Sums of squares for a spin-½ chain with XXX, ZZ and Z terms

Each site n ∈ ℤ has a spin ½, with Pauli matrices Xₙ, Yₙ, Zₙ, and

H = Σₙ [XₙXₙ₊₁Xₙ₊₂ − 0.5 ZₙZₙ₊₁ + 0.5 Zₙ].

Bound the ground-state energy per site, e, by writing H as a constant plus squares.

Bounds are rounded outwards (lower ones down, upper ones up), but values after ≈ are rounded to the nearest. Gaps come from the printed numbers.

Term by term, e ≥ −2. Anticommuting terms do better: (X₁X₂X₃ − 0.5Z₃Z₄)² = 1.25, which leaves 0.5Z₁, so e ≥ −0.5 − √1.25 ≥ −1.619.

A square A†A has a nonnegative mean, and a Pauli string's lies in [−1, 1]. Write ≃ for equality once summed over translates.
A = 12 + 6Z₂ − 3Z₁Z₂ − 2Y₁Y₂X₃ + 10X₂X₃X₄ + 2Y₂Y₃X₄ has A†A = 297 − 36Z₁ + 144Z₂ − 72Z₁Z₂ − 40Z₂Z₃ − 12X₁X₂X₃ − 48Y₁Y₂X₃ + 240X₂X₃X₄ + 48Y₂Y₃X₄ ≃ 297 + 108Z₁ − 112Z₁Z₂ + 228X₁X₂X₃.
The summand of H is then ≃ (1/228) A†A − 99/76 + (1/38) Z₁ − (1/114) Z₁Z₂, so e ≥ −99/76 − 1/38 − 1/114 = −305/228 ≈ −1.3377.

A better choice:
B = 1 − 2Z₁Z₂ + X₁X₂X₃ + iX₁X₂Y₃ + 2Y₁Y₂X₃ has B†B = 11 − 2Z₃ − 8Z₁Z₂ + 10X₁X₂X₃ + 8Y₁Y₂X₃ + 4Z₁Z₂Z₃ ≃ 11 − 2Z₁ − 8Z₁Z₂ + 10X₁X₂X₃ + 8Y₁Y₂X₃ + 4Z₁Z₂Z₃.
C = 12 + 4Z₂ + 2Z₃ − 3Z₁Z₂ − 3Y₁Y₂X₃ + 9X₂X₃X₄ + 2Y₂Y₃X₄ has C†C = 267 − 24Z₁ + 96Z₂ + 48Z₃ − 72Z₁Z₂ − 20Z₂Z₃ − 18X₁X₂X₃ − 72Y₁Y₂X₃ − 12Z₁Z₂Z₃ + 216X₂X₃X₄ + 48Y₂Y₃X₄ ≃ 267 + 120Z₁ − 92Z₁Z₂ + 198X₁X₂X₃ − 24Y₁Y₂X₃ − 12Z₁Z₂Z₃.
The summand of H is then ≃ (3/232) B†B + (1/232) C†C − 75/58 + (1/116) Z₁ + (1/58) X₁X₂X₃, so e ≥ −75/58 − 1/116 − 1/58 = −153/116 ≈ −1.3190.

Matrix-product states of bond dimension χ give e ≤ −1.166 (χ = 2), −1.211 (χ = 4), −1.213 (χ = 8) and −1.214 (χ = 16 to 32). From its unrounded means, the best has ⟨B†B⟩ = 1.4 and ⟨C†C⟩ = 17.5. With their weights these contribute 0.018 + 0.075 = 0.093 to its excess of about 0.105 over −153/116, and the leftover strings the rest. The best product state found has −1.064, which puts the correlation energy at about 0.150. Gaps to −1.214 below are fractions of that.

A semidefinite program finds the best squares built from all strings, of limited length, in a window of sites, with leftover terms of H bounded by their size:

most factors | most sites spanned | window | strings | e ≥ | gap | time
1 | 1 | 4 | 13 | −2 | 524% | 0.01 s
1 | 1 | 12 | 37 | −2 | 524% | 0.01 s
2 | 2 | 4 | 40 | −1.312 | 65% | 0.02 s
2 | 2 | 10 | 112 | −1.267 | 35% | 0.04 s
2 | 3 | 6 | 100 | −1.275 | 41% | 0.04 s
3 | 3 | 4 | 112 | −1.294 | 53% | 0.03 s
3 | 3 | 6 | 208 | −1.272 | 39% | 0.1 s
2 | 3 | 10 | 184 | −1.249 | 23% | 0.1 s
3 | 3 | 8 | 304 | −1.240 | 17% | 0.5 s
3 | 3 | 12 | 496 | −1.230 | 11% | 4 s
3 | 4 | 6 | 397 | −1.272 | 39% | 0.4 s
4 | 4 | 6 | 640 | −1.272 | 39% | 2 s

So −1.230 ≤ e ≤ −1.214. The lower bound comes from the row (3, 3, 12), by a separate certificate that is not printed. The row (2, 3, 10) falls from −1.249 to −1.268 when the squares may not use Xₙ anywhere, −1.261 without Yₙ, −1.260 without XₙXₙ₊₁, −1.254 without XₙXₙ₊₂, −1.253 without ZₙYₙ₊₁, −1.253 without YₙZₙ₊₁, −1.251 without YₙXₙ₊₁ and −1.251 without XₙYₙ₊₁. Other strings, which it uses no more than these, were not tested.

uncertified mean | best row's optimum | trial state
XₙXₙ₊₁Xₙ₊₂ | −0.564 | −0.468
ZₙZₙ₊₁ | 0.700 | 0.778
Zₙ | −0.630 | −0.714
YₙYₙ₊₁Xₙ₊₂ | 0.335 | 0.329
ZₙZₙ₊₁Zₙ₊₂ | −0.596 | −0.691